Free energy of the Ising antiferromagnet in a field on the honeycomb lattice with third neighbours

The infinite honeycomb lattice with third neighbours has sites A and B in each cell (x,y). The bonds are A–B, A–B(−1,0), A–B(0,−1), A–B(−1,−1), A–B(−1,1), A–B(1,−1) and their translates, where a bare letter means cell 0. Each site has a spin + or −, and δᵢⱼ is 1 for equal spins and 0 otherwise, while uᵢ is 1 for + and 0 for −. The Boltzmann weight has a factor (2/3)^δᵢⱼ for each bond and (4/3)^uᵢ for each site. Up to a shift of the energy's zero, that is H = −ΣJσᵢσⱼ − hΣσᵢ with βJ = −0.203 and βh = 0.144. Z sums these weights on a box of N sites with free boundaries. Bound p = lim (ln Z)/N, which is −βf per site.

Bounds are rounded outwards (lower ones down, upper ones up). Gaps and percentages come from the printed numbers.

Give the states +, − independent probabilities (6/7, 1/7) on A; (1/5, 4/5) on B. By Gibbs–Bogoliubov, p is at least any state's entropy plus its mean log weight, here 0.45526 + (6/7) ln(2/3) + (37/70) ln(4/3), so p ≥ 0.2597.

Order the sites by y, then x, then letter, and write the weight as a product of one factor W per site, which depends on that site and on a few earlier ones, its shield. Summing over the last site turns its W into a number R(shield), and so on backwards, so each site multiplies Z by between min R and max R. Moving a positive factor from some sites in one W to their translates in another leaves p unchanged, and can make R more even. Each site is numbered 0, and its shield 1, 2, … is the first k of its list, but always includes those before the semicolon, with which it interacts.
A: B(−1,0), B(1,−1), B(0,−1), B(−1,−1); A(1,−1), B(−2,0), B(2,−1), A(2,−1), A(−1,0), A(3,−1), A(−2,0)
B: A, A(1,−1); B(−1,0), B(2,−1), B(1,−1), B(0,−1), B(−2,0), A(2,−1), A(3,−1), A(−1,0), B(3,−1)

With nothing moved, only the sites that interact with site 0 matter.
A: W = (2/3)^(δ₀₁ + δ₀₂ + δ₀₃ + δ₀₄) · (4/3)^u₀, so R(++++) = 64/243 + 1 = 307/243, R(+++−) = R(++−+) = R(+−++) = R(−+++) = 32/81 + 2/3 = 86/81, R(+−−−) = R(−+−−) = R(−−+−) = R(−−−+) = 8/9 + 8/27 = 32/27, R(−−−−) = 4/3 + 16/81 = 124/81, and otherwise R = 28/27.
B: W = (2/3)^(δ₀₁ + δ₀₂) · (4/3)^u₀, so R(++) = 16/27 + 1 = 43/27, R(+−) = R(−+) = 8/9 + 2/3 = 14/9, R(−−) = 4/3 + 4/9 = 16/9.
Hence 28/27 × 14/9 ≤ e^(2p) ≤ 124/81 × 16/9, and 0.239 ≤ p ≤ 0.501.

At k = 2, move factors from 1 of A to 0 of B; 2 of A to 0 of B; 3 of A to 0 of B and 4 of A to 0 of B.
A: W = (2/3)^(δ₀₁ + δ₀₂ + δ₀₃ + δ₀₄) · (4/3)^u₀ · (17/16)^(u₁ + u₂ + u₃ + u₄), so R(++++) = 0.336 + 1.274 = 1.610, R(+++−) = R(++−+) = R(+−++) = R(−+++) = 0.474 + 0.800 = 1.274, R(+−−−) = R(−+−−) = R(−−+−) = R(−−−+) = 0.944 + 0.315 = 1.259, R(−−−−) = 1.333 + 0.198 = 1.531, and otherwise R = 1.171.
B: W = (2/3)^(δ₀₁ + δ₀₂) · (4/3)^u₀ · (16/17)^(4u₀), so R(++) = 0.465 + 1 = 1.465, R(+−) = R(−+) = 0.697 + 0.667 = 1.364, R(−−) = 1.0462 + 0.4444 ≈ 1.491.
Hence, rounding outwards, 1.170 × 1.364 ≤ e^(2p) ≤ 1.611 × 1.491, and 0.233 ≤ p ≤ 0.439.

Next, arbitrary moved factors are optimized for each side separately, the lower one by a local search. The upper bound is then the Markov entropy decomposition, which replaces the entropy per site by that of a site given its shield. Gaps are relative to Δ = p − 0.2288, the gain over uniformly random states, which is 0.0762 at the midpoint of the best bounds.
k | shield states | p ≥ | p ≤ | gap/Δ | time
2 | 20 | 0.268 | 0.421 | 201% | 0.2 s
3 | 24 | 0.274 | 0.382 | 142% | 0.3 s
4 | 32 | 0.275 | 0.368 | 122% | 0.3 s
5 | 64 | 0.281 | 0.346 | 85% | 0.3 s
7 | 256 | 0.290 | 0.325 | 46% | 0.5 s
9 | 1,024 | 0.295 | 0.314 | 25% | 2 s
11 | 4,096 | 0.3002 | 0.3098 | 13% | 45 s

The Bethe approximation, 0.2942, lies 7.9% of Δ below the best lower bound. At k = 7, the upper bound is 0.501 with nothing moved, 0.421 with one-site factors, 0.329 with pairs, 0.326 with triples and 0.325 with four-site factors, as with all factors.

The local distribution that attains the k = 11 upper bound has, uncertified, ⟨δᵢⱼ⟩ = 0.337 and ⟨uᵢ⟩ = 0.526, against 0.286 and 0.529 in the product state. With the weight (4/3)^(uᵢ) changed to w^(uᵢ), the bounds on p are these.
w | product state ≥ | k = 7 ≥ | k = 7 ≤
11/10 | 0.160 | 0.190 | 0.226
6/5 | 0.205 | 0.235 | 0.271
5/4 | 0.226 | 0.256 | 0.292
4/3 | 0.259 | 0.290 | 0.325
3/2 | 0.322 | 0.352 | 0.388
5/3 | 0.378 | 0.410 | 0.444
5/2 | 0.606 | 0.642 | 0.671